Six s and d bosons between the U(5), O(6) and SU(3) limits: the lowest L = 2 level

In the interacting boson model of a nucleus, six bosons occupy one s and five d states. With n_d the number of d bosons, d̃_m = (−1)^m d_(−m) and T_k = [d† × d̃] coupled to rank k,
H = 4 n_d − Q·Q + n_d², Q = d†s + s†d̃ − 0.4 (√7/2) T₂,
in units of the quadrupole strength. Bound E, the lowest energy with angular momentum L = 2.

After allowing for any numerical error, bounds are rounded outwards (lower ones down, upper ones up), and gaps come from the printed numbers. In the pair matrices, diagonal elements are rounded down, and the others away from zero.

Q = 0.6 Q′ + 0.4 Q″ mixes generators of O(6) and SU(3), so Q·Q = 0.6 Q′·Q′ + 0.4 Q″·Q″ − 0.42 T₂·T₂. In the labels σ of O(6) and τ of O(5), Q′·Q′ = σ(σ + 4) − τ(τ + 3), while Q″·Q″ = C/2 − 3L(L + 1)/8 with the SU(3) Casimir C = λ² + μ² + λμ + 3λ + 3μ, and T₂·T₂ = [4n_d(n_d + 5) − 4τ(τ + 3) + L(L + 1)]/14. So at L = 2, H = f − 0.6 σ(σ + 4) − 0.2 C, with f = 4.6 n_d + 1.12 n_d² + 0.48 τ(τ + 3) + 1.08, and E is at least the sum of the parts' minima. This L allows τ = 1, 2, 4, 5 with n_d = τ, τ + 2, …, and f is least at n_d = 1, τ = 1. With σ ≤ 6 and C ≤ 12·15 (at λ = 12, μ = 0), E ≥ 8.72 − 36 − 36 ≥ −63.28. The first two parts both conserve τ, and together are tridiagonal in n_d, since σ(σ + 4) = 6·10 − P†P with P = d̃·d̃ − s². At τ = 1 the diagonal is (−15.28, 2.88, 39.6) and the off-diagonal −0.6·(√280, √216), with no eigenvalue below −19.97. Next, τ = 2 has none below −11.87, τ = 4 none below 15.63 and τ = 5 none below 35.28. So E ≥ −19.97 − 36 ≥ −55.97.

H is also a sum over 15 pairs, once one-body terms are shared among 5 partners. On the pair states (s², d²) of spin 0, (sd, d²) of spin 2 and d² of spin 4, the pair Hamiltonian, rounded so that its lowest eigenvalues can only fall, is [−2, −4.4722; −4.4722, 2.928], [−2.256, 1.4967; 1.4967, 3.608] and 3.328, with lowest eigenvalues ≥ −4.6421, −2.616 and 3.328. So E ≥ 15·(−4.6421) ≥ −69.64. Fixing ⟨L·L⟩ = 6 gives −49.39. That optimum is no state, since its unrounded moments give ⟨|d†s − s†d̃|²⟩ ≈ −12 and ⟨T₃·T₃⟩ ≈ −1.7.

Squares of one-body operators can't be negative, so they can be subtracted from H first, as can any multiple of L·L − 6, which vanishes in this sector. The best choice, rounded, is O₁†·O₁ + 0.649 (L·L − 6), with O₁ = −0.17 d†s + 0.34 s†d̃ + 0.03 (√7/2) T₂. The pair matrices become [−1.7982, −4.2137; −4.2137, 9.3679], [−2.9721, 1.4872; 1.4872, 6.1578] and −3.2098, with lowest eigenvalues ≥ −3.2099, −3.2083 and −3.2098. So E ≥ 15·(−3.2099) ≥ −48.15. Unrounded, the bound is −48.14. Reoptimized, it falls to −48.28 without the squares of rank 2, while any other one kind can be left out to these digits.

The lowest L = 2 states of the three symmetry limits, and diagonalization (41 states), give upper bounds. The relaxations' moments are uncertified.
source | bound on E | ⟨n_d⟩ | ⟨n_d²⟩ | ⟨Q·Q⟩
U(5) vibrator | ≤ −31.27 | 1.00 | 1.00 | 36.28
O(6) γ-soft rotor | ≤ −40.22 | 2.43 | 7.43 | 57.37
SU(3) rotor | ≤ −29.58 | 3.73 | 15.38 | 59.87
diagonalization | ≤ −46.25 | 1.97 | 5.09 | 59.24
with squares (30 ms) | ≥ −48.14 | 1.72 | 5.78 | 60.80
pairs and L·L (20 ms) | ≥ −49.39 | 1.32 | 7.93 | 62.61
So −48.14 ≤ E ≤ −46.25, with the lower bound from the unrounded squares, which aren't printed. Relative to the quadrupole energy 59.24, the gaps are 29% for the separate Casimirs, 16% for the tridiagonal bound, 5.3% for pairs with ⟨L·L⟩ fixed and 3.2% with squares. Those last two fix only the mean of L·L, and mixing 1/26 of the true L = 12 level into the L = 0 one meets that at the energy (1/26)·49.92 + (25/26)·(−51.17) ≈ −47.28, which no positivity condition could exclude.

Two lower bounds and the upper bound, for even L up to 8:
L | tridiagonal | with squares | E ≤
0 | −61.78 | −51.90 | −51.17
2 | −55.97 | −48.14 | −46.25
4 | −45.35 | −39.06 | −36.66
6 | −29.58 | −24.78 | −22.39
8 | −8.49 | −5.29 | −3.29
E(2) − E(0) lies between 3.03 and 5.65, and the ratio [E(4) − E(0)]/[E(2) − E(0)] between 2.27 and 4.79, which excludes a harmonic vibrator's 2.